Blume–Capel model on the hyperkagome lattice, with J₁, h and D

The infinite hyperkagome lattice has sites (1,−1,−1), (2,0,−1), (−1,1,−1), (1,0,0), (0,1,0), (−1,2,0), (−1,−1,1), (0,0,1), (2,2,1), (0,−1,2), (2,1,2), (1,2,2), repeated with periods (4,0,0), (0,4,0) and (0,0,4), with metric R² = x² + y² + z². Each site has a spin S = 0 or ±1, and H = Σ J SᵢSⱼ + Σ D Sᵢ² − Σ h Sᵢ, counting each pair once, with couplings labelled by symmetry class.

class | R² | example | pairs per site
1 | 2 | (1,0,0) to (0,1,0) | 2

Bound the ground-state energy per site, E₀, for (J₁, h, D) = (2, 5, 2), (3, 11, 3), (4, 1, 3) and (−3, 1, 2).

With spatial averages M = ⟨S⟩, Q = ⟨S²⟩ and C = ⟨SᵢSⱼ⟩, the energy per site is E = 2J₁C₁ − hM + DQ. An inequality that holds in every state of a small cluster can be averaged over all the cluster's symmetry images. That makes it a linear constraint on these moments in any configuration, periodic or not. Below, a, b, c, … are the values on a cluster's sites, in order, and brackets give the classes of their pairs. Each step adds a constraint that the last optimum violates, and minimizes E again. The steps were picked from a wider search, with the final certificate known.

For (2, 5, 2), E = −5M + 2Q + 4C₁. Term by term, E ≥ −9 at the moments (M, Q, C₁) = (1, 0, −1).
On the site a (1,0,0), the integer N = a has ⟨N⟩ = M and ⟨N²⟩ = Q, so N(N−1) ≥ 0 gives L₁ = −M + Q ≥ 0. It was −1 at the last optimum; now linear programming gives E ≥ −7 at (1, 1, −1).
On (1,0,0), (0,1,0) [in class 1], (a+b)(a+b−1) ≥ 0 gives L₂ = −M + Q + C₁ ≥ 0. It was −1; now E ≥ −3 at (1, 1, 0).
On the sites of L₂, (a+b−1)(a+b−2) ≥ 0 gives L₃ = 1 − 3M + Q + C₁ ≥ 0. It was −1; now E ≥ −5/2 at (1/2, 1, −1/2).
On the sites of L₂, −a − b + ab ≥ −1 in all 3² states, so L₄ = 1 − 2M + C₁ ≥ 0. It was −1/2; now E ≥ −2 at (0, 1, −1).
On the equilateral triangle a (1,0,0), b (0,1,0), c (0,0,1) [all pairs in class 1], (a+b+c)(a+b+c−1) ≥ 0 gives L₅ = −M + Q + 2C₁ ≥ 0. It was −1; now E ≥ −3/2 at (1/2, 1/2, 0).
On the sites of L₅, (a+b+c−1)(a+b+c−2) ≥ 0 gives L₆ = 2 − 9M + 3Q + 6C₁ ≥ 0. It was −1; now E ≥ −1 at (1/3, 1/3, 0).
The certificate is E + 1 = (1/2)L₅ + (1/2)L₆, in which no term is negative. From above, a search of periodic cells suggests S = −1 where 2x + y ≡ 2, 3 mod 4; otherwise S = +1 (12-site cell). Per cell SᵢSⱼ sums to −8 over 24 pairs, and the moments are (1/3, 1, −1/3), so E₀ = −1.
Relative to the ordering energy (a uniformly random configuration’s energy minus this one’s), 4/3 + 1 = 7/3, the gap went 343%, 257%, 86%, 64%, 43%, 21%, 0, and dropping one constraint reopens it to 21% (L₅) or 21% (L₆).

For (3, 11, 3), E = −11M + 3Q + 6C₁. With L₁ to L₆, E ≥ −10/3 at (2/3, 2/3, 1/3).
The certificate is E + 10/3 = L₁ + 2L₄ + (2/3)L₆. Take S = 0 where 2x + y ≡ 2, 3 mod 4; otherwise S = +1 (12-site cell). Per cell SᵢSⱼ sums to 8 over 24 pairs, which matches the optimum, so E₀ = −10/3.
Relative to the ordering energy, 2 + 10/3 = 16/3, dropping one constraint reopens the gap to 4.2% (L₄) or 13% (L₆). Dropping just L₁ costs nothing. For general couplings the multipliers are (h + D − 4J₁)/2 on L₁, h − 2J₁ − D on L₄ and (4J₁ − h + D)/6 on L₆. Varying h alone, the proof holds for 9 ≤ h ≤ 15. Below 9 the structure is beaten by S = −1 where 2x + y ≡ 2, 3 mod 4; otherwise S = +1 (12-site cell), with moments (1/3, 1, −1/3). Above 15 it is beaten by S = +1 everywhere, with moments (1, 1, 1).

For (4, 1, 3), E = −M + 3Q + 8C₁. With L₁ to L₆, E ≥ −4 at (−1, 1, −1).
On the sites of L₂, (a+b)(a+b+1) ≥ 0 gives L₇ = M + Q + C₁ ≥ 0. It was −1; now E ≥ −2 at (−1/3, 1, −2/3).
On the sites of L₅, (a+b+c)(a+b+c+1) ≥ 0 gives L₈ = M + Q + 2C₁ ≥ 0. It was −2/3; now E ≥ −1 at (0, 1, −1/2).
On the sites of L₅, ab + ac + bc ≥ −1 in all 3³ states, so L₉ = 1 + 3C₁ ≥ 0. It was −1/2; now E ≥ −2/3 at (0, 2/3, −1/3).
The certificate is E + 2/3 = 2L₅ + L₈ + (2/3)L₉. Take S = −1 where 2x + y ≡ 1 mod 4; S = +1 for 2, 3; otherwise S = 0 (12-site cell). Per cell SᵢSⱼ sums to −8 over 24 pairs, which matches the optimum, so E₀ = −2/3.
Relative to the ordering energy, 2 + 2/3 = 8/3, the gap went 125%, 50%, 13%, 0, and dropping one constraint reopens it to 25% (L₅), 13% (L₈) or 13% (L₉). As M = −(1/2)L₅ + (1/2)L₈, any configuration within ε of E₀ has −(1/4)ε ≤ M ≤ (1/2)ε.

For (−3, 1, 2), E = −M + 2Q − 6C₁. With L₁ to L₉, E ≥ −6 at (0, 0, 1).
On the sites of L₂, (b−a)(b−a−1) ≥ 0 gives L₁₀ = Q − C₁ ≥ 0. It was −1; now E ≥ −5 at (1, 1, 1).
The certificate is E + 5 = L₁ + L₁₀ + 5(1 − C₁). Take S = +1 everywhere. Per cell SᵢSⱼ sums to 24 over 24 pairs, which matches the optimum, so E₀ = −5.
Relative to the ordering energy, 4/3 + 5 = 19/3, the gap went 16%, 0, and dropping one constraint reopens it to 16% (L₁₀). Dropping just L₁ costs nothing. For general couplings the multipliers are h on L₁, D − h on L₁₀ and h − 2J₁ − D on (1 − C₁). Varying h alone, the proof holds for 0 ≤ h ≤ 2.

The searches whose results were kept took 0.2 s.